The anatomy of a DQG certificate for disulfur monoxide (SSO), (12e, 9o)

The model geometry is Cs, with these bond lengths in Å: S1–O 1.47; S1–S2 1.90. Angle: S2–S1–O 118°. H is the Coulomb Hamiltonian of 12 electrons in the 9 natural orbitals of a ¹A′ CASSCF/cc-pVTZ solution, with 14 inner orbitals (12 a′, 2 a″) kept full. This finite model is defined by its integrals in double precision, and its lower bounds say nothing about the continuum.

Orbitals (Cs labels; main atomic weights):
1 (a′): mixed; S1 3s 44%, S1 3p 30%
2 (a′): σ(S1–S2); S2 3p 52%, S1 3p 32%
3 (a″): π(S1–S2); S1 3p 49%, S2 3p 45%
4 (a′): mixed; O 2p 76%, S1 3p 17%
5 (a′): mixed; O 2p 77%, S1 3p 10%
6 (a″): mixed π; O 2p 69%, S2 3p 23%
7 (a″): π*(S1–O, S1–S2); S1 3p 42%, S2 3p 25%
8 (a′): σ*(S1–O, S1–S2); S1 3p 26%, O 2p 16%, S2 3p 15%, non-valence 26%
9 (a′): σ*(S1–O, S1–S2); S1 3p 39%, O 2p 14%, non-valence 32%

The determinant Φ with occupations |222222000⟩ lies at −869.9225 hartree. E is H's lowest singlet eigenvalue, in millihartree (mEh) from there, and −E will be called the correlation energy. Which spin and symmetry blocks of the D, Q and G conditions carry the lower bound, and which squares hold its slack?

Energy bounds are rounded outwards (lower ones down, upper ones up). The gaps and percentages that follow come from the printed numbers, except the channels' shares in Φ and Ψ, which are rounded to add up to 100%.

⟨H⟩ is linear in the one- and two-electron density matrices (the moments), so its minimum under conditions that every state obeys is a lower bound, here certified in interval arithmetic. The minimizing moments are called the optimum. With annihilators a, occupations n = a†a and their total N, ⟨B†B⟩ ≥ 0 for any linear combination B of monomials aa (D), a†a† (Q) or a†a (G). The moments are spin-invariant, and obey the sum rules ⟨X(N − 12)⟩ = ⟨XS_z⟩ = 0 for X = 1 or a†a. So the 12 electrons form 21 singlet and 45 triplet pairs, and the 6 holes 6 and 9. The singlet operators are P(p,q) = (a_p↑a_q↓ + a_q↑a_p↓)/√2, P(p,p) = a_p↑a_p↓ and C(p,q) = (a†_p↑a_q↑ + a†_p↓a_q↓)/√2, and the triplets are represented by R(p,q) = a_p↑a_q↑ and M(p,q) = a†_p↑a_q↓. Each condition thus splits into a singlet and a triplet channel, which are matrices with a row for each operator.

Full CI (1,292 ¹A′ functions) gives a state Ψ with the leading weights |222222000⟩ 0.925, |222220200⟩ 0.021, |222211110⟩ 0.013, |222121101⟩ 0.0093, |222112011⟩ 0.0062, |222202020⟩ 0.0049 and occupations 1.996, 1.994, 1.986, 1.971, 1.966, 1.929, 0.086, 0.039, 0.031. Ψ proves E ≤ −133.08 and is numerically exact, so a lower bound's gap to that is its own slack. DQG gives E ≥ −143.04 in 0.9 s, a gap of 9.96 mEh, or 7.5% of the correlation energy.

The multipliers found write H − L = Σ w B†B, with L the bound and w ≥ 0 in mEh, up to the sum rules and the spin average. So in Φ the squares add up to −L = 143.04 mEh. These are the largest, with the leading terms of each normalized B (all such details are uncertified).
block | terms of B that annihilate Φ | its other terms | w | ⟨B†B⟩ in Φ | product
G singlet A′ | 0.57 C(4,9) + 0.53 C(5,8) − 0.37 C(6,7) + … | −0.17 C(7,6) − 0.16 C(4,4) + 0.16 C(2,2) − 0.15 C(5,5) + 0.15 C(3,3) + … | 1576 | 0.062 | 97.7
G singlet A′ | 0.66 C(2,8) + 0.45 C(3,7) − 0.31 C(1,9) + … | −0.11 C(4,4) + 0.09 C(2,2) + 0.08 C(7,3) − 0.06 C(5,5) + 0.06 C(8,2) + … | 721 | 0.014 | 10.1
G triplet A′ | 0.64 M(4,9) + 0.54 M(5,8) − 0.23 M(1,1) + … | −0.06 M(9,4) − 0.06 M(8,5) + 0.06 M(7,6) + 0.02 M(7,3) + 0.01 M(8,2) + … | 530 | 0.012 | 6.36
Q singlet A′ | 0.94 P†(1,1) + 0.14 P†(4,4) + … | 0.07 P†(7,7) + 0.06 P†(9,9) + 0.02 P†(8,8) | 583 | 0.0079 | 4.61
That is 83% of the sum.

In Ψ they add up to the gap, and the bound would be exact if every B annihilated Ψ. These are the largest there.
block | terms of B that annihilate Φ | its other terms | w | ⟨B†B⟩ in Ψ | product
G singlet A′ | 0.57 C(4,9) + 0.53 C(5,8) − 0.37 C(6,7) + … | −0.17 C(7,6) − 0.16 C(4,4) + 0.16 C(2,2) − 0.15 C(5,5) + 0.15 C(3,3) + … | 1576 | 0.00086 | 1.36
G singlet A′ | 0.73 C(8,9) + 0.55 C(5,4) − 0.15 C(2,5) + … | 0.05 C(3,3) − 0.05 C(4,4) − 0.02 C(7,6) + 0.01 C(5,5) + 0.01 C(7,3) + … | 404 | 0.0013 | 0.525
G singlet A′ | 0.66 C(2,8) + 0.45 C(3,7) − 0.31 C(1,9) + … | −0.11 C(4,4) + 0.09 C(2,2) + 0.08 C(7,3) − 0.06 C(5,5) + 0.06 C(8,2) + … | 721 | 0.00067 | 0.483
G singlet A″ | 0.49 C(6,8) + 0.45 C(3,8) − 0.35 C(1,7) + … | −0.04 C(7,1) + 0.02 C(8,3) + 0.02 C(9,6) + 0.01 C(8,6) + … | 344 | 0.0012 | 0.413
That is 28% of the sum.

Each channel's share of those two sums, over all its squares before rounding, and the bound without it:
channel | rows | in Φ | in Ψ | E ≥ without it | factor on the gap
D singlet | 45 | 3% | 3% | −145.14 | ×1.21
D triplet | 36 | < 1% | < 1% | −143.04 | ×1.00
Q singlet | 45 | 12% | 17% | −158.0 | ×2.50
Q triplet | 36 | 1% | 14% | −149.62 | ×1.66
G singlet | 81 | 78% | 53% | −766 | ×63.5
G triplet | 81 | 6% | 13% | −148.05 | ×1.50

Without the G singlet, the optimum violates G, for example on orbitals 4, 5 [mixed], 6 [mixed π], 7 [π*(S1–O, S1–S2)] and 8, 9 [σ*(S1–O, S1–S2)]. Take B₁ = a†₇↑a₆↑, B₂ = a†₅↑a₈↑ and B₃ = a†₄↑a₉↑.
rounded mean of | Ψ | optimum
B₁†B₁ = n₆↑(1−n₇↑) = n₆↑ − n₆↑n₇↑ | 0.956 | 0.843
B₂†B₂ = (1−n₅↑)n₈↑ = n₈↑ − n₅↑n₈↑ | 0.016 | 0.144
B₃†B₃ = (1−n₄↑)n₉↑ = n₉↑ − n₄↑n₉↑ | 0.014 | 0.141
B₁†B₂ = a†₆↑a₇↑a†₅↑a₈↑ = −a†₅↑a†₆↑a₈↑a₇↑ | 0.048 | 0.339
B₁†B₃ = a†₆↑a₇↑a†₄↑a₉↑ = −a†₄↑a†₆↑a₉↑a₇↑ | 0.042 | 0.336
B₂†B₃ = a†₈↑a₅↑a†₄↑a₉↑ = −a†₄↑a†₈↑a₉↑a₅↑ | 0.012 | 0.001
For B = B₁ − B₂ − B₃, the last column gives ⟨B†B⟩ = 0.843 + 0.144 + 0.141 − 2×0.339 − 2×0.336 + 2×0.001 = −0.220, against 0.830 in Ψ.

Without the Q singlet, the optimum violates Q, for example on orbitals 6 [mixed π] and 7 [π*(S1–O, S1–S2)]. Take B₁ = a†₇↑a†₇↓ and B₂ = a†₆↑a†₆↓.
rounded mean of | Ψ | optimum
B₁†B₁ = (1−n₇↑)(1−n₇↓) = 1 − n₇↑ − n₇↓ + n₇↑n₇↓ | 0.943 | 0.920
B₂†B₂ = (1−n₆↑)(1−n₆↓) = 1 − n₆↑ − n₆↓ + n₆↑n₆↓ | 0.023 | 0.018
B₁†B₂ = a₇↓a₇↑a†₆↑a†₆↓ = a†₆↑a†₆↓a₇↓a₇↑ | −0.145 | −0.179
In the last column the cross term's size exceeds the Cauchy–Schwarz limit √(0.920×0.018) = 0.129. For B = B₁ + 4B₂, ⟨B†B⟩ = 0.920 + 16×0.018 − 8×0.179 = −0.224, against 0.151 in Ψ.

Without the Q triplet, the optimum violates Q, for example on orbitals 6 [mixed π] and 7 [π*(S1–O, S1–S2)]. For B = a†₆↑a†₇↑, B†B = (1−n₆↑)(1−n₇↑) = 1 − n₆↑ − n₇↑ + n₆↑n₇↑ has the mean 0.001 in Ψ, but −0.003 in that optimum.

Without the G triplet, the optimum violates G, for example on orbitals 4 [mixed] and 9 [σ*(S1–O, S1–S2)]. Take B₁ = a†₄↑a₄↓ and B₂ = a†₉↑a₉↓.
rounded mean of | Ψ | optimum
B₁†B₁ = (1−n₄↑)n₄↓ = n₄↓ − n₄↑n₄↓ | 0.0092 | 0.0087
B₂†B₂ = (1−n₉↑)n₉↓ = n₉↓ − n₉↑n₉↓ | 0.0097 | 0.0048
B₁†B₂ = a†₄↓a₄↑a†₉↑a₉↓ = a†₄↓a†₉↑a₉↓a₄↑ | −0.0083 | −0.0089
In the last column the cross term's size exceeds the Cauchy–Schwarz limit √(0.0087×0.0048) = 0.0065. For B = B₁ + B₂, ⟨B†B⟩ = 0.0087 + 0.0048 − 2×0.0089 = −0.0043, against 0.0023 in Ψ.

Without the D singlet, the optimum violates D, for example on orbitals 5 [mixed] and 8, 9 [σ*(S1–O, S1–S2)]. Take B₁ = a₅↓a₅↑, B₂ = a₈↓a₈↑ and B₃ = a₉↓a₉↑.
rounded mean of | Ψ | optimum
B₁†B₁ = n₅↑n₅↓ | 0.9724 | 0.9726
B₂†B₂ = n₈↑n₈↓ | 0.0073 | 0.0087
B₃†B₃ = n₉↑n₉↓ | 0.0059 | 0.0083
B₁†B₂ = a†₅↑a†₅↓a₈↓a₈↑ | −0.0728 | −0.0887
B₁†B₃ = a†₅↑a†₅↓a₉↓a₉↑ | −0.0110 | −0.0390
B₂†B₃ = a†₈↑a†₈↓a₉↓a₉↑ | 0.0018 | −0.0004
For B = B₁ + 8B₂ + 4B₃, the last column gives ⟨B†B⟩ = 0.9726 + 64×0.0087 + 16×0.0083 − 16×0.0887 − 8×0.0390 − 64×0.0004 = −0.0946, against 0.3964 in Ψ.

Dropping a single symmetry block of G gives these lower bounds, and factors on the gap.
symmetry | rows | singlet | triplet
A′ | 45 | −766 (×63.5) | −147.95 (×1.49)
A″ | 36 | −147.55 (×1.45) | −143.15 (×1.01)